Certified correlations of the spin-½ Heisenberg branched chain

Each cell n ∈ ℤ has spins aₙ, bₙ and cₙ of length ½ (ħ = 1), and

H = Σₙ [aₙ·cₙ + cₙ·aₙ₊₁ + 2 aₙ·bₙ].

Bound the mean of O = aₙ·bₙ, averaged over n, in every ground state, and then other correlations.

Bounds, including those on probabilities, are rounded outwards (lower ones down, upper ones up). Widths and probabilities come from the printed bounds.

The spectrum of O runs from −0.75 to 0.25. A matrix-product state of bond dimension χ = 16 has energy at most U = −1.766378 per cell. A ground state of H is a trial state for H + tΣₙO, so if that operator's energy is at least L(t), then t⟨O⟩ ≥ L(t) − U.

For t = 0.5, that operator is the sum of the translates of

K = a₂·c₂ + c₁·a₂ + 2.5 a₂·b₂.

For total spin 1, with c₁ + a₂ and c₁ + a₂ + b₂ of lengths (0, ½), (1, ½) or (1, 3/2), the matrix is [[−3/4, 17√3/24, √6/6], [17√3/24, −5/6, −√2/6], [√6/6, −√2/6, 11/24]]. The sectors of K begin at −1.875 for total spin 0, −(7 + 4√6)/8 ≈ −2.100 for 1 and 1.125 for 2. So ⟨O⟩ ≥ (−2.100 + 1.766378)/0.5 ≥ −0.668.

For t = −0.5, take

K = a₂·c₂ + c₁·a₂ + 1.5 a₂·b₂.

For total spin 1, with c₁ + a₂ and c₁ + a₂ + b₂ of lengths (0, ½), (1, ½) or (1, 3/2), the matrix is [[−3/4, 11√3/24, √6/6], [11√3/24, −1/3, −√2/6], [√6/6, −√2/6, 5/24]]. The sectors of K begin at −1.125 for total spin 0, −(5 + 4√3)/8 ≈ −1.49103 for 1 and 0.875 for 2. So ⟨O⟩ ≤ (−1.492 + 1.766378)/(−0.5) ≤ −0.548.

Averaged over translations, any state's density matrix on the consecutive sites b₁, c₁, a₂, b₂, c₂, a₃, b₃, c₃, a₄, b₄, c₄ (written b₁…c₄) has equal marginals on its first and last eight spins. Minimizing the energy over all such matrices, at round values of t picked with hindsight from the optimization below, gives:

t | L(t) | ⟨O⟩
−0.05 | −1.73499 | ≤ −0.6277
−0.02 | −1.753818 | ≤ −0.6280
−0.01 | −1.760113 | ≤ −0.6265
0.01 | −1.772729 | ≥ −0.6351
0.02 | −1.779051 | ≥ −0.6337
0.05 | −1.79807 | ≥ −0.6339

With t optimized for each side (in places only coarsely), and shown rounded, the interval closes as follows. Each row rests on separate certificates, which are not printed. Widths are fractions of the operator's spectral range.

best cluster tried of each length, by L(0) | L(0) | best t found (lower, upper) | ⟨O⟩ | width | time
c₁…c₂ | −1.781 | 0.77, −0.44 | −0.667 to −0.551 | 12% | 0.4 s
b₁…c₂ | −1.781 | 0.618, −0.61 | −0.666 to −0.554 | 11% | 0.06 s
a₁…c₂ | −1.7747 | 0.46, −0.35 | −0.660 to −0.576 | 8.4% | 0.09 s
c₁…c₃ | −1.7696 | 0.28, −0.239 | −0.652 to −0.602 | 5.0% | 0.1 s
c₁…a₄ | −1.76701 | 0.12, −0.11 | −0.641 to −0.618 | 2.3% | 0.2 s
a₁…c₃ | −1.76678 | 0.096, −0.090 | −0.639 to −0.621 | 1.8% | 0.5 s
c₁…c₄ | −1.766437 | 0.036, −0.0285 | −0.6341 to −0.6274 | 0.67% | 3 s
b₁…c₄ | −1.766416 | 0.028, −0.0285 | −0.6335 to −0.6282 | 0.53% | 8 s

Without any U, b₁…c₄ allows −0.75 to 0.25; with U = −0.99999 (χ = 1), −0.75 to −0.044; with U = −1.7623 (χ = 2), −0.657 to −0.602.

The same method bounds other means. The last two columns, from the density matrix that gives L(0) and from the trial state, are uncertified.

operator | spectral range | proved on b₁…c₄ | width | at L(0) | trial state
aₙ·cₙ | 1 | −0.2566 to −0.2481 | 0.85% | −0.2524 | −0.2522
aₙ·bₙ | 1 | −0.6335 to −0.6282 | 0.53% | −0.6308 | −0.6309
bₙ·cₙ | 1 | 0.1914 to 0.1952 | 0.38% | 0.1933 | 0.1932
bₙ·aₙ₊₁ | 1 | −0.0812 to −0.0748 | 0.64% | −0.0780 | −0.0778
aₙ·aₙ₊₁ | 1 | 0.0699 to 0.0751 | 0.52% | 0.0725 | 0.0722
bₙ·bₙ₊₁ | 1 | 0.0823 to 0.0877 | 0.54% | 0.0850 | 0.0848
cₙ·cₙ₊₁ | 1 | 0.2237 to 0.2261 | 0.24% | 0.2249 | 0.2246
bₙ·cₙ₊₁ | 1 | 0.1204 to 0.1254 | 0.50% | 0.1229 | 0.1222
cₙ·aₙ₊₂ | 1 | −0.1037 to −0.0968 | 0.69% | −0.1001 | −0.0994

These averages over n have consequences. The spins aₙ and bₙ are entangled for at least some n, as −0.6282 < −0.25, the limit for separable states, and form a singlet with mean probability 87.8 to 88.4%.